Four protons and four neutrons in the 0d5/2 shell with a Gaussian force: bounds on the lowest T = 0 level

Four protons and four neutrons occupy one j = 5/2 orbit, a finite basis of 12 states, as in the simplest model of ²⁴Mg on a ¹⁶O core. In MeV,
H = −2 n₀ − 1.37 n₁ − 1.31 n₂ − 1.75 n₃ − 0.59 n₄ − 2.95 n₅,
where n_J counts the pairs of angular momentum J = 0, …, 5 (isospin 1 for even J, 0 for odd). The pair energies come, scaled and rounded, from an attraction ∝ exp(−r²/μ²) that acts only in even partial waves, with μ = 2 in units of the oscillator length. Bound E, the lowest of the 13 levels with isospin T = 0 and any total spin I.

After allowing for any numerical error, bounds are rounded outwards (lower ones down, upper ones up), and the certificate's collected terms down. Gaps and percentages come from the printed numbers.

⟨H⟩ depends only on the mean n_J ≥ 0, so minimizing it under any conditions that every state obeys bounds E from below. There are 8·7/2 = 28 pairs, so E ≥ 28·(−2.95) = −82.6. Written as a sum over pairs, T² fixes Y = n₀ + n₂ + n₄ at T(T + 1)/2 + 3·8·6/8 = 18. These sum rules give −65.50, at n₀ = 18 and n₅ = 10.

The square of the rank-k multipole operator (k = 1, …, 5) can't be negative. Recoupled into pairs, it is G_k = 8 + 2 Σ R_k(J) n_J ≥ 0, with R_k(J) = −6(−1)^J{5/2 5/2 J; 5/2 5/2 k} (a 6j symbol). The isovector one (k ≥ 1) is G′_k = 24 + 2 (Σ_(J even) − 3 Σ_(J odd)) R_k(J) n_J ≥ 0. The four holes form pairs too. In a channel of w = 2J + 1 (singlet) or 3(2J + 1) (triplet) states, reordering the operators counts h_J = n_J + w(1 − 2·8/12) ≥ 0 of them, so n₀ ≥ 1, n₁ ≥ 1, n₂ ≥ 5, n₃ ≥ 7/3, n₄ ≥ 9 and n₅ ≥ 11/3. The SO(5) quasi-spin Casimir gives n₀ = [(8 − v)(10 − v)/4 + t(t + 1)]/6 at seniority v and reduced isospin t. State counting allows (v, t) = (0, 0), (2, 1) and (4, 0), with n₀ = 10/3, 7/3 and 1, so n₀ ≤ 10/3.

Of these 17 inequalities the minimum violates eleven. Each step imposes the violated one that raises the bound most. Only the closest runners-up are named, and bounds come from the unrounded minima.
1. G₅ = 8 − (462 n₀ − 330 n₁ + 165 n₂ − 55 n₃ + 11 n₄ − n₅)/231 is −28.0 there. Imposing G₅ ≥ 0 gives E ≥ −47.89, at n₂ = 830/77, n₄ = 556/77 and n₅ = 10. In its place, n₄ ≥ 9 would give −52.81, n₀ ≤ 10/3 would give −55.38 and G′₁ (which was −55) would give −56.48.
2. Imposing n₃ ≥ 7/3 gives E ≥ −45.68, at n₂ = 893/77, n₃ = 7/3, n₄ = 493/77 and n₅ = 23/3. In its place, G′₁ (which was −31) would give −46.82, G₄ (which was −4.7) would give −47.12 and n₀ ≥ 1 would give −47.19.
3. Imposing n₄ ≥ 9 gives E ≥ −44.73, at n₀ ≈ 1.35, n₂ ≈ 7.65, n₃ = 7/3, n₄ = 9 and n₅ = 23/3. In its place, n₀ ≥ 1 would give −44.98.
4. G′₁ = 24 − (70 n₀ − 186 n₁ + 46 n₂ − 66 n₃ − 10 n₄ + 150 n₅)/35 is −14.6 there. Imposing G′₁ ≥ 0 gives E ≥ −43.38, at n₀ ≈ 3.1810, n₁ ≈ 1.6558, n₂ ≈ 5.8190, n₃ = 7/3, n₄ = 9 and n₅ ≈ 6.0109. In its place, n₁ ≥ 1 would give −43.92.
Now all 17 hold. For a certificate, subtract the conditions with rounded multipliers, collect terms, and give all 28 pairs the lowest coefficient:
H ≥ H − 0.4875 G₅ − 0.5166 h₃ − 0.2474 h₄ − 0.09226 G′₁ − 1.716 (Y − 18)
≥ 28.2057 − 2.5565 n₀ − 2.5568 n₁ − 2.5566 n₂ − 2.5567 n₃ − 2.5566 n₄ − 2.5568 n₅
≥ 28.2057 − 28·2.5568 ≥ −43.39. The unrounded certificate, which isn't printed, proves the stronger −43.38.
Leaving out one group at a time, the linear program falls to −43.92 without the G′_k, to −43.76 without the hole pairs and to −43.47 without the odd-rank G_k, and can spare seniority or the even-rank G_k.

Trial states in this sector bound E from above. The one of seniority 0, with n_J ≈ 3.33, 1.43, 5.24, 3.33, 9.43, 5.24, gives E ≤ −42.33. The best T = 0 vector in 29 determinants (8 ms), with n_J ≈ 3.11, 1.77, 5.79, 2.61, 9.09, 5.62, gives E ≤ −42.746. The best vector's excess of 0.644 MeV over −43.39 comes from the certificate's terms (multiplier times value in the unrounded state), led by 0.09226·3.03 for G′₁ (43%), 0.4875·0.379 for G₅ (29%), 0.5166·0.281 for h₃ (23%) and 0.2474·0.0927 for h₄ (4%).

For O of the form a†a†a† (T1) or a†a†a (T2), the three-body terms of O†O + OO† ≥ 0 cancel, which leaves 25 matrix conditions on the n_J, of size ≤ 6. Step 4 violates nine, above all T2 at rank 7/2 and isospin 1/2. That one implies −120 n₀ + 251 n₁ − 35 n₂ + 144 n₃ + 18 n₄ − 68 n₅ ≥ 0, where step 4 has −81, and this cut alone gives −42.97. With all 25, a minimum (uncertified) has n_J ≈ 3.06, 1.78, 5.92, 2.56, 9.02, 5.66.
conditions | E ≥ | gap | time
sum rules | −65.50 | 793% | <1 ms
linear program | −43.38 | 22% | 1 ms
+ T1 | −43.38 | 22% | 10 ms
+ T2 | −42.818 | 2.5% | 30 ms
Gaps to the upper bound are shares of the 2.871 MeV of binding below −39.875, the mean energy of all T = 0 states. So −42.818 ≤ E ≤ −42.746 MeV, with the lower bound from the T2 row, whose own certificate isn't printed.

With four protons, other numbers of neutrons and the least isospin that each allows, the two lower bounds and the upper one are:
neutrons | levels | linear program | + T1, T2 | E ≤
2 | 23 | −24.88 | −23.63 | −23.58
3 | 24 | −33.73 | −32.86 | −32.23
4 | 13 | −43.38 | −42.82 | −42.74
5 | 9 | −52.36 | −52.01 | −51.50
6 | 3 | −62.26 | −62.26 | −62.25
The second difference E(3) + E(5) − 2E(4) is therefore between 0.61 and 1.91 MeV. So E(4) lies below the mean of its neighbours.